Rydberg blockade on a 17-site patch of the square lattice, at detuning Δ = 1

17 atoms sit on a square grid of spacing 1 (dots are empty):
  1  2  3  .
  4  5  6  7
  8  9 10  .
 11 12 13 14
 15 16 17  .
A radius of 1.2 blockades 24 pairs: 1–2, 1–4, 2–3, 2–5, 3–6, 4–5, 4–8, 5–6, 5–9, 6–7, 6–10, 8–9, 8–11, 9–10, 9–12, 10–13, 11–12, 11–15, 12–13, 12–16, 13–14, 13–17, 15–16, 16–17. No such pair may be doubly excited. In units of half the Rabi frequency, H = −Σ σˣᵢ − Δk on the allowed configurations, where k counts excited atoms and Δ = 1. Bound the lowest energy E₀.

Bounds, including those on Hψ/ψ, ⟨k⟩ and the cliques' levels, are rounded outwards (lower ones down, upper ones up). Widths come from the printed bounds.

Keeping the blockade only inside the cliques {1}, {2,3}, {4,5}, {6,7}, {8}, {9,10}, {11,15}, {12}, {13,14}, {16,17} enlarges the space, which can only lower the energy. Each clique is then a superatom whose drive grows as √size, with lowest level −(1 + √(1 + 4×2))/2 = −2 and −(1 + √(1 + 4×1))/2 > −1.619, so E₀ ≥ −7×2 − 3×1.619 = −18.857.

Off-diagonal elements are ≤ 0, so E₀ ≥ min Hψ/ψ for any ψ > 0 (Barta). The N(k) configurations with k excitations leave at most F(k) atoms free to be excited. Take ψ = 1.11ᵏ. Then Hψ/ψ (last column) is lowest for an excited set that leaves the most free:
k | N | such a set | its free atoms | F | −k/1.11 − k − 1.11F ≥
0 | 1 | {} | {1…17} | 17 | −18.87
1 | 17 | {7} | {1…5,8…17} | 15 | −18.56
2 | 112 | {3,7} | {1,4,5,8…17} | 13 | −18.24
3 | 372 | {1,3,7} | {5,8…17} | 11 | −17.92
4 | 684 | {1,3,5,7} | {8,10…17} | 9 | −17.6
5 | 727 | {1,3,5,7,8} | {10,12…17} | 7 | −17.28
6 | 462 | {1,3,5,7,10,14} | {8,11,12,15,16,17} | 6 | −18.07
7 | 186 | {1,3,5,7,8,10,14} | {12,15,16,17} | 4 | −17.75
8 | 51 | {1,3,5,7,8,10,12,14} | {15,17} | 2 | −17.43
9 | 10 | {1,3,5,7,8,10,12,14,15} | {17} | 1 | −18.22
10 | 1 | {1,3,5,7,8,10,12,14,15,17} | {} | 0 | −19.01
So this ψ gives E₀ ≥ −19.01. From above, ψ = 2.1ᵏ weights the rows by N×4.41ᵏ, mostly k = 5 (4.4%), k = 6 (12.4%), k = 7 (22.1%), k = 8 (26.7%), k = 9 (23.1%) and k = 10 (10.2%). The unrounded weights give ⟨k⟩ ≥ 7.787, so E₀ ≤ −(1 + 2/2.1)⟨k⟩ ≤ −15.20.

Now let ψ be any function of k. Barta gives E₀ ≥ −17.73 if every ratio r(k) = ψ(k+1)/ψ(k) has F(k)r(k) ≤ 17.73 − k − k/r(k−1). Rounding each down:
  r(0) = 17.73/17 → 1.042
  r(1) = (17.73 − 1 − 1/1.042)/15 → 1.051
  r(2) = (17.73 − 2 − 2/1.051)/13 → 1.063
  r(3) = (17.73 − 3 − 3/1.063)/11 → 1.082
  r(4) = (17.73 − 4 − 4/1.082)/9 → 1.114
  r(5) = (17.73 − 5 − 5/1.114)/7 → 1.177
  r(6) = (17.73 − 6 − 6/1.177)/6 → 1.105
  r(7) = (17.73 − 7 − 7/1.105)/4 → 1.098
  r(8) = (17.73 − 8 − 8/1.098)/2 → 1.222
  r(9) = (17.73 − 9 − 9/1.222)/1 → 1.365
and finally 17.73 − 10 − 10/1.365 ≈ 0.40 ≥ 0. This is a tridiagonal eigenproblem with squared off-diagonals (k+1)F(k) = 17, 30, 39, 44, 45, 42, 42, 32, 18, 10. Rayleigh's upper bound replaces F(k) by its mean (k+1)N(k+1)/N(k), giving 17, 2²×112/17 ≈ 26.4, 3²×372/112 ≈ 29.9, 4²×684/372 ≈ 29.4, 5²×727/684 ≈ 26.6, 6²×462/727 ≈ 22.9, 7²×186/462 ≈ 19.7, 8²×51/186 ≈ 17.5, 9²×10/51 ≈ 15.9, 10²×1/10 ≈ 10.0.

Or each excited atom brings its own factor:
atoms | neighbours | factor | true occupation ≈
7, 14 | 7: {6} | 1.31 | 0.72
1, 15 | 1: {2,4} | 1.31 | 0.71
3, 17 | 3: {2,6} | 1.31 | 0.72
2, 16 | 2: {1,3,5} | 0.66 | 0.002
4, 11 | 4: {1,5,8} | 0.66 | 0.002
8 | 8: {4,9,11} | 1.31 | 0.71
10 | 10: {6,9,13} | 1.31 | 0.72
5, 12 | 5: {2,4,6,9} | 1.31 | 0.71
6, 13 | 6: {3,5,7,10} | 0.66 | 0.0003
9 | 9: {5,8,10,12} | 0.66 | 0.0003
Of the 2623 configurations, none is worse than the first of these three:
  none excited, all free: −10×1.31 − 7×0.66 ≥ −17.720
  {1,3,5,7,8,10,12,14,15,17} excited, none free: −10 − 10/1.31 ≥ −17.634
  {2,4,6,9,11,13,16} excited, none free: −7 − 7/0.66 ≥ −17.607
So E₀ ≥ −17.720, against −19.01 with one factor.

Barta's and Rayleigh's bounds, each optimized separately, with parameters counted after symmetry and widths relative to the 6.2092 that driving provably gains below −10:
  ψ(k), from the two tridiagonal eigenvalues (10 parameters): [−17.7238, −15.2354], 40%
  a factor per excited atom (10 parameters): [−17.6573, −16.2074], 23%
  × a function of k (19 parameters): [−16.9202, −16.2077], 11%
  × a factor per free atom (28 parameters, 0.3 s): [−16.2594, −16.2091], 0.81%
  × pair factors at distance 2 in the blockade graph (46 parameters, 0.6 s): [−16.2239, −16.2092], 0.24%
  eigenvector (all 2623 configurations): [−16.2093, −16.2092]

Elsewhere ψ(k) gives [−3.83, −3.56] at Δ = −4, [−12.20, −9.76] at Δ = 0, [−24.85, −23.67] at Δ = 2 and [−200.50, −200.49] at Δ = 20. For large Δ the ends approach −10Δ − 10/Δ and −10Δ − 10.0/Δ.